Zero-point energy of ClSeBr with the exact kinetic energy

In ClSeBr, let ρ₁ and ρ₂ be the vectors from the central Se to Cl and Br, in units of 2.18 and 2.336 Å, and θ the angle between them. Put uᵢ = 1/|ρᵢ|, zᵢ = 1 − uᵢ and d = cos θ + 0.221. With the commonest isotopes and the centre of mass removed, in cm⁻¹,

H = −0.1014∇₁² − 0.03914∇₂² − (0.2107∇₁ + 0.1966∇₂)² + V₁ + V₂ + (0.1014u₁² + 0.03914u₂²)(151000d² + 21000d³) + W,
V₁ = 273000z₁² − 369000z₁³ + 20000000z₁⁶,
V₂ = 270000z₂² − 414000z₂³ + 30000000z₂⁶,
W = 66000z₁z₂ − 5500z₁u₁d − 5000z₂u₂d.

The potential was fitted to B3LYP/def2-TZVPP gradients near equilibrium, except for the sixth powers, which were added to keep each Vᵢ above most of its quadratic term. The rounded numbers define H. Bound the lowest of its levels E₀ ≤ E₁ ≤ … with zero angular momentum. All claims are about this model, not about experiment.

Bounds, including any figure marked "at least", are rounded outwards (lower ones down, upper ones up), and the coefficients of inequalities in the safe direction. Gaps and percentages come from the printed bounds.

Three steps lead to a solvable operator below H. The term with the sum of gradients is the central Se atom's kinetic energy, which is nonnegative and is dropped. By Sturm's theorem V₁ ≥ 226000z₁² and V₂ ≥ 223000z₂². And completing squares, 66000z₁z₂ ≥ −26100z₁² − 41800z₂², −5500z₁u₁d ≥ −4150z₁² − 18000·0.1014u₁²d² and −5000z₂u₂d ≥ −8880z₂² − 18000·0.03914u₂²d².

At zero angular momentum ψ depends only on the lengths ρᵢ and on c = cos θ, and on ρ₁ρ₂ψ each −∇ᵢ² acts as −∂²/∂ρᵢ² + uᵢ²L², with L² = −∂_c(1 − c²)∂_c. What is left therefore separates, since both bonds see the same angular operator L² + 133000d² + 21000d³. Its lowest levels λ are at least 354.85, 1064.85 and 1773.49, as found in Legendre polynomials with the potential among high degrees replaced by its minimum.

Each bond is then a Kratzer problem k(−∂²/∂ρ² + λu²) + Dz², with levels D(1 − g/n²) for g = D/k and n = v + ½ + √(g + λ + ¼), v = 0, 1, …. For Se–Cl, k = 0.1014 and D = 226000 − 26100 − 4150 = 195750, so g ≈ 1930470 and the lowest has n − √g ≈ 0.627782 and an energy of at least 176.77. For Se–Br, k = 0.03914 and D = 223000 − 41800 − 8880 = 172320, so g ≈ 4402660 and the lowest has n − √g ≈ 0.584616 and an energy of at least 95.98. Adding the two bonds' energies at the same λ, for quanta (v₁, v₂, angular), gives E₀ ≥ 272.75 from (0, 0, 0), E₁ ≥ 372.37 from (0, 0, 1), E₂ ≥ 436.75 from (0, 1, 0) and E₃ ≥ 471.74 from (0, 0, 2) (400 ms).

That bound on E₀ is 134.3 under the best upper bound below, or 33% of E₀. In the best trial state below (uncertified), the central atom's kinetic energy accounts for 73.2 of it, the lowered stretching curves for 29.4 and the cross terms for 25.9; the other 5.8 is gained by relaxing the state.

Temple's inequality needs a bound on E₁ above E₀ ≈ 407.1, and 372.37 is below it. Call the separable operator H₀. The levels of H₀ + t(H − H₀) rise with t, so a lower bound at one t holds at all larger t, and for H. If at some t a level's Ritz value is under the known bound on the next, Lehmann's method bounds that level and all lower ones from below. Starting from the separable state (0, 0, 2), with 520 functions (28 s):

t | known | Ritz value of the level beneath, at this t | new bounds
0.1 | E₃ ≥ 471.74 | 463.7 | E₂ ≥ 463.6
0.5 | E₂ ≥ 463.6 | 457.6 | E₁ ≥ 457.6

Now take ρ₁^1369.3 exp(−1368ρ₁) ρ₂^1864.3 exp(−1863ρ₂) (1 − cos θ)^176(1 + cos θ)^113 times a polynomial in ρ₁, ρ₂ and cos θ. All integrals are rational multiples of its norm (3.9 s). The Ritz energy ε is an upper bound, and with E₁ ≥ 457.6 and the variance σ², Temple's lower bound is ε − σ²/(457.6 − ε), provided that the denominator is positive.

degree | functions | ε | σ² | Temple's bound | gap/E₀
0 | 1 | 414.0 | 3323 | 337.7 | 19%
2 | 10 | 407.4 | 267.8 | 402.0 | 1.3%
4 | 35 | 407.09 | 14.92 | 406.79 | 0.074%
6 | 84 | 407.077 | 0.5975 | 407.064 | 0.0032%
8 | 165 | 407.07611 | 0.01973 | 407.07571 | 9.8×10⁻⁵%
10 | 286 | 407.076099 | 0.0005991 | 407.076086 | 3.2×10⁻⁶%

So 407.076086 ≤ E₀ ≤ 407.076099 for ClSeBr. The harmonic frequencies of this H are 397.815, 289.888 and 128.023, and half their sum, 407.863, is too high by at least 0.78. The best state has ⟨z₁⟩ = 0.00151, ⟨z₂⟩ = 0.00104 and ⟨d⟩ = −0.00013, uncertified.

Gaps and ratios use the printed bounds unless stated. Intermediate decimals and uncertified values are each rounded from full precision. The final lower bound is the row of degree 10.